Certified bond orders and spin densities of a seven-site cluster with 12 bonds in the Hubbard model

The seven sites have one orbital each, and the 12 bonds are 1–2–3–4–5–6, 1–4, 1–5, 2–6, 3–5, 4–6, 4–7 and 5–7. The Hamiltonian is H = −Σ tᵢⱼhᵢⱼ + U Σ nᵢ↑nᵢ↓, where hᵢⱼ = Σσ (c†ᵢσ cⱼσ + h.c.) hops along a bond. The hopping tᵢⱼ is 0.5 on 4–7 and 5–7, and 1 on the other bonds, with U = 6.

Consider the lowest state of this finite lattice model with seven electrons and total spin S = Sᶻ = 1/2, or the equal mixture if there are several. We bound its expectation values of 12 local operators X, such as h₁₂, Sᶻ₇, n₇↑n₇↓ and S₁·S₂. A bond's order is ⟨hᵢⱼ⟩/2.

Bounds are rounded outwards (lower ones down, upper ones up, after a tiny safety margin that can shift even round values). Ratios and percentages come from the printed numbers.

The one-electron levels are −3.459, −0.575, 0 (twice), 0.273, 1 and 2.762, so seven free electrons leave an open shell, with three in the two orbitals at 0. A Lanczos vector of spin 1/2 over 1225 determinants shows that the lowest doublet has ⟨H⟩ ≤ −3.0761, against −2.7458 for the best determinant found, a correlation energy of 0.3303. So that doublet's ⟨X⟩ lies between the least and greatest values over all moments that obey its ceiling on ⟨H⟩, make ⟨A†B⟩ a positive semidefinite matrix, and have ⟨A†Z⟩ = 0 for Z = Σnᵢ − 7 and the total Sᶻ − 1/2 and S⁺. They are also invariant under the 12 permutations of the sites that preserve H. A and B run over 1, cᵢσ, nᵢ, nᵢ↑nᵢ↓, cᵢ↑cᵢ↓ and the spins Sᵢ and the families below, together with adjoints, spin-rotated images and i ↔ j.

level | added | moments | ⟨H⟩ ≥ | room under the ceiling | room/correlation energy | seconds for all X
1 | nᵢ↓cᵢ↑ on the 7 sites | 154 | −4.2111 | 1.1350 | 344% | 1.8
2 | Sᶻᵢcⱼ↑ + S⁻ᵢcⱼ↓ on the 12 bonds; Sᶻᵢcₖ↑ + S⁻ᵢcₖ↓ on the 8 pairs i, k two bonds apart | 523 | −3.1398 | 0.0637 | 19% | 15
3 | nᵢcⱼ↑ on the 12 bonds; c†c and cc on all 21 pairs (the D, Q and G conditions); S⁺ᵢcⱼ↓ on the 12 bonds; Sᶻᵢ(nⱼ↓ − ½)cⱼ↑ + S⁻ᵢ(nⱼ↑ − ½)cⱼ↓ on the 12 bonds | 1661 | −3.0908 | 0.0147 | 4.5% | 270
4 | stationarity conditions, ⟨[H, A†B]⟩ = 0, true of any eigenstate, for A and B of the form cᵢ↑ or nᵢ↓cᵢ↑ | 1673 | −3.0888 | 0.0127 | 3.8% | 230

Each end of each interval on ⟨X⟩ has its own verified certificate.

X | level 1 | level 2 | level 3 | level 4 | symmetry-averaged trial state
h₁₂ | [−0.05, 1.08] | [0.41, 0.72] | [0.465, 0.606] | [0.515, 0.569] | 0.526
h₁₄ | [0.12, 0.80] | [0.36, 0.59] | [0.456, 0.548] | [0.474, 0.519] | 0.512
h₄₅ | [−0.56, 1.71] | [−0.02, 0.80] | [0.019, 0.305] | [0.043, 0.281] | 0.047
h₄₇ | [−0.54, 1.11] | [0.07, 0.52] | [0.172, 0.390] | [0.205, 0.335] | 0.266
h₁₂ − h₄₅ | [−1.21, 1.29] | [−0.19, 0.62] | [0.245, 0.544] | [0.279, 0.492] | 0.479
Sᶻ₁ | [−0.23, 0.32] | [−0.05, 0.30] | [0.067, 0.233] | [0.074, 0.227] | 0.148
Sᶻ₄ | [−0.25, 0.35] | [−0.16, 0.09] | [−0.147, −0.053] | [−0.146, −0.059] | −0.118
Sᶻ₇ | [−0.26, 0.51] | [−0.09, 0.50] | [0.223, 0.472] | [0.242, 0.469] | 0.405
n₄↑n₄↓ | [0.00, 0.23] | [0.037, 0.100] | [0.0513, 0.0805] | [0.0619, 0.0689] | 0.0648
n₇↑n₇↓ | [−0.01, 0.36] | [0.000, 0.055] | [0.0025, 0.0231] | [0.0066, 0.0157] | 0.0084
S₁·S₂ | [−0.74, 0.49] | [−0.375, −0.185] | [−0.365, −0.296] | [−0.361, −0.301] | −0.349
S₄·S₅ | [−0.74, 0.74] | [−0.35, 0.22] | [0.011, 0.205] | [0.030, 0.200] | 0.198

Level 3 proves that ⟨h₁₂⟩ > ⟨h₄₅⟩ and that the spin density on site 4 is negative. Subtracting level 4's intervals of h₁₂ and h₄₅ would give [0.234, 0.526], 1.37 times as wide as bounding the difference itself. Stationarity narrows the intervals by 7% for Sᶻ₄ up to 76% for n₄↑n₄↓.

A worse trial state raises the ceiling. At level 3 the interval for h₄₅ then grows like this:

ceiling raised by | room | interval | width/√room
0 | 0.0147 | [0.019, 0.305] | 2.4
0.01 | 0.0247 | [0.005, 0.379] | 2.4
0.04 | 0.0547 | [−0.021, 0.551] | 2.4
0.2 | 0.2147 | [−0.108, 1.113] | 2.6

From the first row to the third, the width goes as the room to the power 0.53, near the ½ expected if the least energy at fixed ⟨X⟩ is quadratic in ⟨X⟩.